Limits on short-range order in an alloy on the Kekulé-distorted honeycomb lattice

The infinite Kekulé-distorted honeycomb lattice has sites (0,−2), (2,−2), (−2,0), (2,0), (−2,2), (0,2), repeated with periods (7,0) and (0,7), with metric R² = x² + xy + y². A fraction θ of the sites hold solute atoms (n = 1), and the rest host atoms (n = 0). Each symmetry class of pairs has a mean P = ⟨nᵢnⱼ⟩ and a Warren–Cowley parameter α = (P − θ²)/(θ − θ²).

class | R² | example | pairs per site
1 | 4 | (2,0) to (0,2) | 1
2 | 9 | (2,0) to (5,0) | 1/2
3 | 12 | (−2,0) to (0,2) | 1
4 | 16 | (−2,0) to (2,0) | 1/2

Bound α₄ from both sides, over all arrangements with (θ, α₁, α₂, α₃) = (1/4, −0.3, −0.2, −0.2), (1/2, −0.75, −0.8, 0.75) or (2/5, −0.5, −0.5, −0.1).

An inequality that holds in every state of a small cluster can be averaged over all the cluster's symmetry images. That makes it a linear constraint on the moments (θ, P₁, P₂, P₃, P₄) in any configuration, periodic or not. Below, a, b, c, … are the values on a cluster's sites, in order, and brackets give the classes of their pairs. Coexisting domains of periodic structures attain any weighted mean of their moments.

For (1/4, −0.3, −0.2, −0.2), P = (1 + 3α)/16.
Trivially P₁ ≥ 0, so α₁ ≥ −1/3. Let I be the pure host, with moments (0, 0, 0, 0, 0). Let II be solute atoms only where x − y ≡ 2 mod 7 (6-site cell), with moments (1/3, 0, 0, 1/6, 0). The mixture (1/4) I + (3/4) II attains it.
On the pair a (2,0), b (0,2) [in class 1], L₁ = ⟨b(1−a)⟩ = θ − P₁ ≥ 0.
P₁ = θ − L₁ ≤ 1/4, so α₁ ≤ 1. Let III be the pure solute, with moments (1, 1, 1, 1, 1). The mixture (3/4) I + (1/4) III attains it.

Now fix α₁ = −0.3, so that P₁ = 1/160.
Trivially P₂ ≥ 0, so α₂ ≥ −1/3. Let IV be solute atoms only where x − y ≡ 4, 5 mod 7 (6-site cell), with moments (1/2, 0, 0, 1/2, 0). Let V be solute atoms only where 2x − y ≡ 1, 2, 4, 11, 12, 13 mod 14 (12-site cell), with moments (1/2, 1/6, 0, 1/6, 1/3). The mixture (1/2) I + (37/80) IV + (3/80) V attains it.
On (2,0), (5,0) [in class 2], L₂ = ⟨b(1−a)⟩ = θ − P₂ ≥ 0.
P₂ = θ − L₂ ≤ 1/4, so α₂ ≤ 1. Let VI be solute atoms only where x ≡ 0 mod 7 (6-site cell), with moments (1/3, 0, 1/3, 0, 1/3). The mixture (21/80) I + (117/160) VI + (1/160) III attains it.

Now fix α₂ = −0.2, so that P₁ = 1/160 and P₂ = 1/40.
Trivially P₃ ≥ 0, so α₃ ≥ −1/3. Let VII be solute atoms only where 2x − y ≡ 1, 2, 12, 13 mod 14 (12-site cell), with moments (1/3, 0, 0, 0, 1/3). Let VIII be solute atoms only where x ≡ 5 mod 7 (6-site cell), with moments (1/3, 1/6, 0, 0, 0). The mixture (1/4) I + (51/80) VII + (3/40) VI + (3/80) VIII attains it.
On (−2,0), (0,2) [in class 3], L₃ = ⟨a(1−b)⟩ = θ − P₃ ≥ 0.
P₃ = θ − L₃ ≤ 1/4, so α₃ ≤ 1. Let IX be solute atoms only where 2x + y ≡ 2, 5, 10, 11 mod 14 (12-site cell), with moments (1/2, 0, 1/3, 1/2, 0). The mixture (81/160) I + (69/160) IV + (9/160) IX + (1/160) III attains it.

Now fix α₃ = −0.2, so that P₁ = 1/160, P₂ = 1/40 and P₃ = 1/40.
On the regular hexagon a (0,−2), b (2,−2), c (−2,0), d (2,0), e (−2,2), f (0,2) [ab, ac, bd, ce, df, ef in class 1; ad, ae, bc, bf, cf, de in 3; af, be, cd in 4], the integer N = a+b+c+d+e+f has ⟨N⟩ = 6θ and ⟨N²⟩ = 6θ + 12P₁ + 12P₃ + 6P₄, so (N−1)(N−2) ≥ 0 gives L₄ = 1 − 6θ + 6P₁ + 6P₃ + 3P₄ ≥ 0.
P₄ = (6θ + L₄ − 1 − 6P₁ − 6P₃)/3 ≥ 5/48, so α₄ ≥ 2/9. Let X be solute atoms only where 2x − y ≡ 2 mod 7 (6-site cell), with moments (1/6, 0, 0, 0, 0). The mixture (1/2) X + (19/80) VII + (3/20) II + (3/40) VI + (3/80) VIII attains it.
On (−2,0), (2,0), (0,2) [bc in 1; ac in 3; ab in 4], (b+c−a)(b+c−a−1) ≥ 0 gives L₅ = θ + P₁ − P₃ − P₄ ≥ 0.
P₄ = θ + P₁ − P₃ − L₅ ≤ 37/160, so α₄ ≤ 9/10. Let XI be solute atoms only at (7,−5), (−5,−2), (0,−2), (2,−2), (−5,0), (5,0), (−2,2), (0,2), (5,2), (7,5), (−2,7), (2,7), with periods (14,0), (0,14) (24-site cell), with moments (1/2, 1/6, 0, 1/6, 1/2). The mixture (23/80) I + (9/16) VII + (3/40) VI + (3/80) IV + (3/80) XI attains it. These bounds on α₄ span 51% of a lone pair's range, −1/3 to 1. They rule out α₄ = 0.

For (1/2, −0.75, −0.8, 0.75), P = (1 + α)/4, so P₁ = 1/16, P₂ = 1/20 and P₃ = 7/16.
Trivially P₄ ≥ 0, so α₄ ≥ −1. Let XII be solute atoms only where x − y ≡ 3, 5 mod 7 (6-site cell), with moments (1/2, 1/3, 0, 1/6, 0). The mixture (53/80) IV + (3/20) IX + (3/16) XII attains it.
P₄ = θ + P₁ − P₃ − L₅ ≤ 1/8, so α₄ ≤ −1/2. The mixture (1/32) I + (111/160) IV + (9/160) IX + (3/16) XI + (1/32) III attains it. These bounds on α₄ span 25% of a lone pair's range, −1 to 1. They rule out α₄ = 0.

For (2/5, −0.5, −0.5, −0.1), P = (4 + 6α)/25, so P₁ = 1/25, P₂ = 1/25 and P₃ = 17/125.
On the sites of L₄, N = a+b+c+d+e+f has ⟨N⟩ = 6θ and ⟨N²⟩ = 6θ + 12P₁ + 12P₃ + 6P₄, so (N−2)(N−3) ≥ 0 gives L₆ = 1 − 4θ + 2P₁ + 2P₃ + P₄ ≥ 0.
P₄ = 4θ + L₆ − 1 − 2P₁ − 2P₃ ≥ 31/125, so α₄ ≥ 11/30. The mixture (12/25) VII + (3/25) VI + (26/125) IV + (18/125) V + (6/125) XII attains it.
P₄ = θ + P₁ − P₃ − L₅ ≤ 38/125, so α₄ ≤ 3/5. The mixture (2/125) I + (69/125) VII + (9/125) IV + (3/25) IX + (6/25) XI attains it. These bounds on α₄ span 14% of a lone pair's range, −2/3 to 1. They rule out α₄ = 0.

The searches whose results were kept took 0.01 s, with candidate clusters and inequalities already listed.